Contact wells on a line

(a) A particle on the line has H = −d²/dx² − Σgᵢδ(x − xᵢ) (ħ²/2m = 1), with g = (2, 3/2, 2, 1/2) at the points 0, 2, 4, 5. Enclose the lowest energy E₀.
(b) As in (a), with g = (2, 3/2, 2, 1).
(c) As in (a), with g = (2, 3/2, 2, 2).

Bounds are rounded outwards (lower ones down, upper ones up). Gaps and percentages come from the rounded numbers as printed.

(a) At fixed values v on the wells, the least ∫(ψ′² + κ²ψ²) is κv·Mv. A stretch of length L adds coth κL to M's diagonal at both ends and −1/sinh κL between them, and a half-line adds 1. So E₀ ≥ −κ² exactly when κM − diag g ≥ 0, and as no off-diagonal entry is positive it is enough that κ(Mv)ᵢ ≥ gᵢvᵢ for one positive v. Rational e^κ makes M rational.

κ = ln 4 gives (coth, 1/sinh) = (17/15, 8/15) for L = 1 and (257/255, 32/255) for L = 2. With v = (1, 1, 1, 1),
  (32/17) ln 4 ≥ 2, as (Mv)₁ = 512/255 − 32/255 = 32/17
  (30/17) ln 4 ≥ 3/2, as (Mv)₂ = −32/255 + 514/255 − 32/255 = 30/17
  (126/85) ln 4 ≥ 2, as (Mv)₃ = −32/255 + 182/85 − 8/15 = 126/85
  (8/5) ln 4 ≥ 1/2, as (Mv)₄ = −8/15 + 32/15 = 8/5
so E₀ ≥ −ln²4 > −1.922.

κ = ln 3 gives (coth, 1/sinh) = (5/4, 3/4) for L = 1 and (41/40, 9/40) for L = 2. With v = (5, 4, 7, 3),
  (369/40) ln 3 ≥ 10, as (Mv)₁ = 81/8 − 9/10 = 369/40
  (11/2) ln 3 ≥ 6, as (Mv)₂ = −9/8 + 41/5 − 63/40 = 11/2
  (511/40) ln 3 ≥ 14, as (Mv)₃ = −9/10 + 637/40 − 9/4 = 511/40
  (3/2) ln 3 ≥ 3/2, as (Mv)₄ = −21/4 + 27/4 = 3/2
so E₀ ≥ −ln²3 > −1.207.

κ = ln(11/4) gives (coth, 1/sinh) = (137/105, 88/105) for L = 1 and (14897/14385, 3872/14385) for L = 2. Then v = (1, 1, 1, 0) has Mv = (242/137, 210/137, 29794/14385, −88/105), and κv·Mv = (242/137 + 210/137 + 29794/14385) ln(11/4) < 2 + 3/2 + 2 = Σgv². So E₀ ≤ −ln²(11/4) < −1.023.

So −1.207 ≤ E₀ ≤ −1.023, a gap of 15% of |E₀|. Numerically (uncertified) E₀ ≈ −1.1909. On the same scale the lower bounds −1.922 and −1.207 miss it by 61% and 1.4%, and the upper by 14%.

(b) κ = ln 4 gives (coth, 1/sinh) = (17/15, 8/15) for L = 1 and (257/255, 32/255) for L = 2. With v = (1, 1, 1, 1),
  (32/17) ln 4 ≥ 2, as (Mv)₁ = 512/255 − 32/255 = 32/17
  (30/17) ln 4 ≥ 3/2, as (Mv)₂ = −32/255 + 514/255 − 32/255 = 30/17
  (126/85) ln 4 ≥ 2, as (Mv)₃ = −32/255 + 182/85 − 8/15 = 126/85
  (8/5) ln 4 ≥ 1, as (Mv)₄ = −8/15 + 32/15 = 8/5
so E₀ ≥ −ln²4 > −1.922.

κ = ln(10/3) gives (coth, 1/sinh) = (109/91, 60/91) for L = 1 and (10081/9919, 1800/9919) for L = 2. With v = (1, 1, 2, 1),
  (200/109) ln(10/3) ≥ 2, as (Mv)₁ = 20000/9919 − 1800/9919 = 200/109
  (14762/9919) ln(10/3) ≥ 3/2, as (Mv)₂ = −1800/9919 + 20162/9919 − 3600/9919 = 14762/9919
  (35584/9919) ln(10/3) ≥ 4, as (Mv)₃ = −1800/9919 + 43924/9919 − 60/91 = 35584/9919
  (80/91) ln(10/3) ≥ 1, as (Mv)₄ = −120/91 + 200/91 = 80/91
so E₀ ≥ −ln²(10/3) > −1.450.

κ = ln 3 gives (coth, 1/sinh) = (5/4, 3/4) for L = 1 and (41/40, 9/40) for L = 2. Then v = (1, 1, 2, 1) has Mv = (9/5, 11/8, 143/40, 3/4), and κv·Mv = (9/5 + 11/8 + 143/20 + 3/4) ln 3 < 2 + 3/2 + 8 + 1 = Σgv². So E₀ ≤ −ln²3 < −1.206.

So −1.450 ≤ E₀ ≤ −1.206, a gap of 19% of |E₀|. Numerically (uncertified) E₀ ≈ −1.2634. On the same scale the lower bounds −1.922 and −1.450 miss it by 52% and 15%, and the upper by 4.5%.

(c) κ = ln(11/3) gives (coth, 1/sinh) = (65/56, 33/56) for L = 1 and (7361/7280, 1089/7280) for L = 2. With v = (1, 1, 4, 4),
  (121/65) ln(11/3) ≥ 2, as (Mv)₁ = 14641/7280 − 1089/7280 = 121/65
  (9277/7280) ln(11/3) ≥ 3/2, as (Mv)₂ = −1089/7280 + 7361/3640 − 1089/1820 = 9277/7280
  (8999/1456) ln(11/3) ≥ 8, as (Mv)₃ = −1089/7280 + 15811/1820 − 33/14 = 8999/1456
  (44/7) ln(11/3) ≥ 8, as (Mv)₄ = −33/14 + 121/14 = 44/7
so E₀ ≥ −ln²(11/3) > −1.689.

κ = ln(7/2) gives (coth, 1/sinh) = (53/45, 28/45) for L = 1 and (2417/2385, 392/2385) for L = 2. Then v = (0, 0, 1, 1) has Mv = (0, −392/2385, 3742/2385, 14/9), and κv·Mv = (3742/2385 + 14/9) ln(7/2) < 2 + 2 = Σgv². So E₀ ≤ −ln²(7/2) < −1.569.

So −1.689 ≤ E₀ ≤ −1.569, a gap of 7.3% of |E₀|. Numerically (uncertified) E₀ ≈ −1.6492. On the same scale the lower bound misses it by 2.4%, and the upper by 4.9%.